Sums of squares for a spin-½ chain with XXZ, ZXX, XYY, YYX and X terms

Each site n ∈ ℤ has a spin ½, with Pauli matrices Xₙ, Yₙ, Zₙ, and

H = Σₙ [XₙXₙ₊₁Zₙ₊₂ + ZₙXₙ₊₁Xₙ₊₂ − XₙYₙ₊₁Yₙ₊₂ − YₙYₙ₊₁Xₙ₊₂ + 2 Xₙ].

Bound the ground-state energy per site, e, by writing H as a constant plus squares.

Bounds are rounded outwards (lower ones down, upper ones up). Gaps come from the printed numbers.

Term by term, e ≥ −6. Anticommuting terms do better, with a term shared among its translates where that helps: (X₁X₂Z₃ − X₂Y₃Y₄ + 2X₃)² = 6, ((1/3)Z₁X₂X₃ + (1/3)Z₂X₃X₄ + (1/3)Z₃X₄X₅)² = 1/3 and (−(1/3)Y₁Y₂X₃ − (1/3)Y₂Y₃X₄ − (1/3)Y₃Y₄X₅)² = 1/3, so e ≥ −√6 − √(1/3) − √(1/3) ≥ −3.605.

A square A†A has a nonnegative mean, and a Pauli string's lies in [−1, 1]. Write ≃ for equality once summed over translates.
A = 5 + 4X₂ − 2Y₁Y₂X₃ − 2Y₂Y₃X₄ has A†A = 49 + 40X₂ − 20Y₁Y₂X₃ − 20Y₂Y₃X₄ ≃ 49 + 40X₁ − 40Y₁Y₂X₃.
B = 2 + X₄ + X₁X₂Z₃ − X₁Y₂Y₃ + Z₂X₃X₄ has B†B = 8 + 4X₄ + 4X₁X₂Z₃ − 4X₁Y₂Y₃ + 4Z₂X₃X₄ ≃ 8 + 4X₁ + 4X₁X₂Z₃ − 4X₁Y₂Y₃ + 4Z₁X₂X₃.
The summand of H is then ≃ 0.025 A†A + 0.25 B†B − 3.225, so e ≥ −3.225.

A better choice:
C = 6 + 4X₂ − X₁X₂Z₃ + 2X₂X₃Z₄ − 2Y₂Y₃X₄ − 2Y₃Y₄X₅ + 3Z₃X₄X₅ has C†C = 74 + 48X₂ + 4X₃Z₄ − 8X₁Z₃ − 12X₁X₂Z₃ + 24X₂X₃Z₄ − 24Y₂Y₃X₄ − 24Y₃Y₄X₅ + 36Z₃X₄X₅ + 4X₁Z₂X₃X₄ − 4X₂Y₃Y₄X₅ + 16X₂Z₃X₄X₅ − 6X₁X₂X₄X₅ ≃ 74 + 48X₁ + 4X₁Z₂ − 8X₁Z₃ + 12X₁X₂Z₃ − 48Y₁Y₂X₃ + 36Z₁X₂X₃ − 4X₁Y₂Y₃X₄ + 20X₁Z₂X₃X₄ − 6X₁X₂X₄X₅.
D = 6 + 4X₃ + 2X₁X₂Z₃ + X₂X₃Z₄ − 2Y₂Y₃X₄ − 2Y₃Y₄X₅ + Z₃X₄X₅ has D†D = 66 + 48X₃ − 4X₃Z₄ + 8X₂Z₄ + 24X₁X₂Z₃ + 12X₂X₃Z₄ − 24Y₂Y₃X₄ − 24Y₃Y₄X₅ + 12Z₃X₄X₅ − 8X₁Z₂X₃X₄ + 2X₂Y₃Y₄X₅ − 4X₂Z₃X₄X₅ + 4X₁X₂X₄X₅ ≃ 66 + 48X₁ − 4X₁Z₂ + 8X₁Z₃ + 36X₁X₂Z₃ − 48Y₁Y₂X₃ + 12Z₁X₂X₃ + 2X₁Y₂Y₃X₄ − 12X₁Z₂X₃X₄ + 4X₁X₂X₄X₅.
E = 6 + 4X₃ + X₁X₂Z₃ − 2X₁Y₂Y₃ − 2X₂Y₃Y₄ + Z₂X₃X₄ + 2Z₃X₄X₅ has E†E = 66 + 48X₃ − 4Z₂X₃ + 8Z₂X₄ + 12X₁X₂Z₃ − 24X₁Y₂Y₃ − 24X₂Y₃Y₄ + 12Z₂X₃X₄ + 24Z₃X₄X₅ − 4X₁X₂Z₃X₄ + 2X₁Y₂Y₃X₄ − 8X₂X₃Z₄X₅ + 4X₁X₂X₄X₅ ≃ 66 + 48X₁ − 4Z₁X₂ + 8Z₁X₃ + 12X₁X₂Z₃ − 48X₁Y₂Y₃ + 36Z₁X₂X₃ − 12X₁X₂Z₃X₄ + 2X₁Y₂Y₃X₄ + 4X₁X₂X₄X₅.
F = 10 + 7X₄ + 5X₁X₂Z₃ − 4X₁Y₂Y₃ − 3X₂Y₃Y₄ + 4Z₂X₃X₄ − 2Z₃X₄X₅ has F†F = 219 + 140X₄ + 16Z₂X₃ − 28Z₃X₅ + 100X₁X₂Z₃ − 80X₁Y₂Y₃ − 60X₂Y₃Y₄ + 80Z₂X₃X₄ − 40Z₃X₄X₅ + 38X₁X₂Z₃X₄ − 16X₁Y₂Y₃X₄ + 12X₂X₃Z₄X₅ − 20X₁X₂X₄X₅ ≃ 219 + 140X₁ + 16Z₁X₂ − 28Z₁X₃ + 100X₁X₂Z₃ − 140X₁Y₂Y₃ + 40Z₁X₂X₃ + 50X₁X₂Z₃X₄ − 16X₁Y₂Y₃X₄ − 20X₁X₂X₄X₅.
The summand of H is then ≃ 0.0078 C†C + 0.013 D†D + 0.0124 E†E + 0.00288 F†F − 2.88432 + 0.0032 X₁ + 0.0208 X₁Z₂ + 0.00352 Z₁X₂ − 0.0416 X₁Z₃ − 0.01856 Z₁X₃ + 0.0016 X₁X₂Z₃ − 0.0016 X₁Y₂Y₃ − 0.0016 Y₁Y₂X₃ + 0.0016 Z₁X₂X₃ + 0.0048 X₁X₂Z₃X₄ + 0.02648 X₁Y₂Y₃X₄ + 0.0028 X₁X₂X₄X₅, so e ≥ −3.01248, after subtracting the sizes of the leftover strings.

Matrix-product states of bond dimension χ give e ≤ −2.699 (χ = 2), −2.7173 (χ = 4), −2.7177 (χ = 8) and −2.71779 (χ = 16 to 32). From its unrounded means, the best has ⟨C†C⟩ = 7.46, ⟨D†D⟩ = 2.6, ⟨E†E⟩ = 2.6 and ⟨F†F⟩ = 22.2. With their weights these contribute 0.058 + 0.034 + 0.032 + 0.064 = 0.188 to its excess of about 0.295 over −3.01248, and the leftover strings the rest. The best product state found has −2.50689, which puts the correlation energy at about 0.21090. Gaps to −2.71779 below are fractions of that.

A semidefinite program finds the best squares built from all strings, of limited length, in a window of sites, with leftover terms of H bounded by their size:

most factors | most sites spanned | window | strings | e ≥ | gap | time
1 | 1 | 4 | 13 | −6 | 16× | 0.01 s
1 | 1 | 12 | 37 | −6 | 16× | 0.02 s
2 | 2 | 4 | 40 | −2.845 | 60% | 0.02 s
2 | 2 | 10 | 112 | −2.780 | 29% | 0.3 s
2 | 3 | 6 | 100 | −2.729 | 5.3% | 0.2 s
3 | 3 | 4 | 112 | −2.776 | 28% | 0.1 s
3 | 3 | 6 | 208 | −2.7213 | 1.7% | 3 s
2 | 3 | 10 | 184 | −2.7238 | 2.8% | 2 s

So −2.7213 ≤ e ≤ −2.71779. The lower bound comes from the row (3, 3, 6), by a separate certificate that is not printed. The row (2, 3, 6) falls from −2.729 to −2.732 when the squares may not use Yₙ anywhere, −2.731 without YₙXₙ₊₁, −2.731 without XₙYₙ₊₁, −2.731 without ZₙYₙ₊₁, −2.731 without YₙZₙ₊₁, −2.731 without ZₙXₙ₊₁, −2.731 without XₙZₙ₊₁ and −2.730 without Xₙ. Other strings, which it uses no more than these, were not tested.

uncertified mean | best row's optimum | trial state
XₙXₙ₊₁Zₙ₊₂ | −0.291 | −0.286
ZₙXₙ₊₁Xₙ₊₂ | −0.291 | −0.286
XₙYₙ₊₁Yₙ₊₂ | 0.233 | 0.231
YₙYₙ₊₁Xₙ₊₂ | 0.233 | 0.231
Xₙ | −0.837 | −0.842
XₙZₙ₊₁ | 0.255 | 0.261
ZₙXₙ₊₁ | 0.255 | 0.261
XₙZₙ₊₂ | 0.354 | 0.353
ZₙXₙ₊₂ | 0.354 | 0.353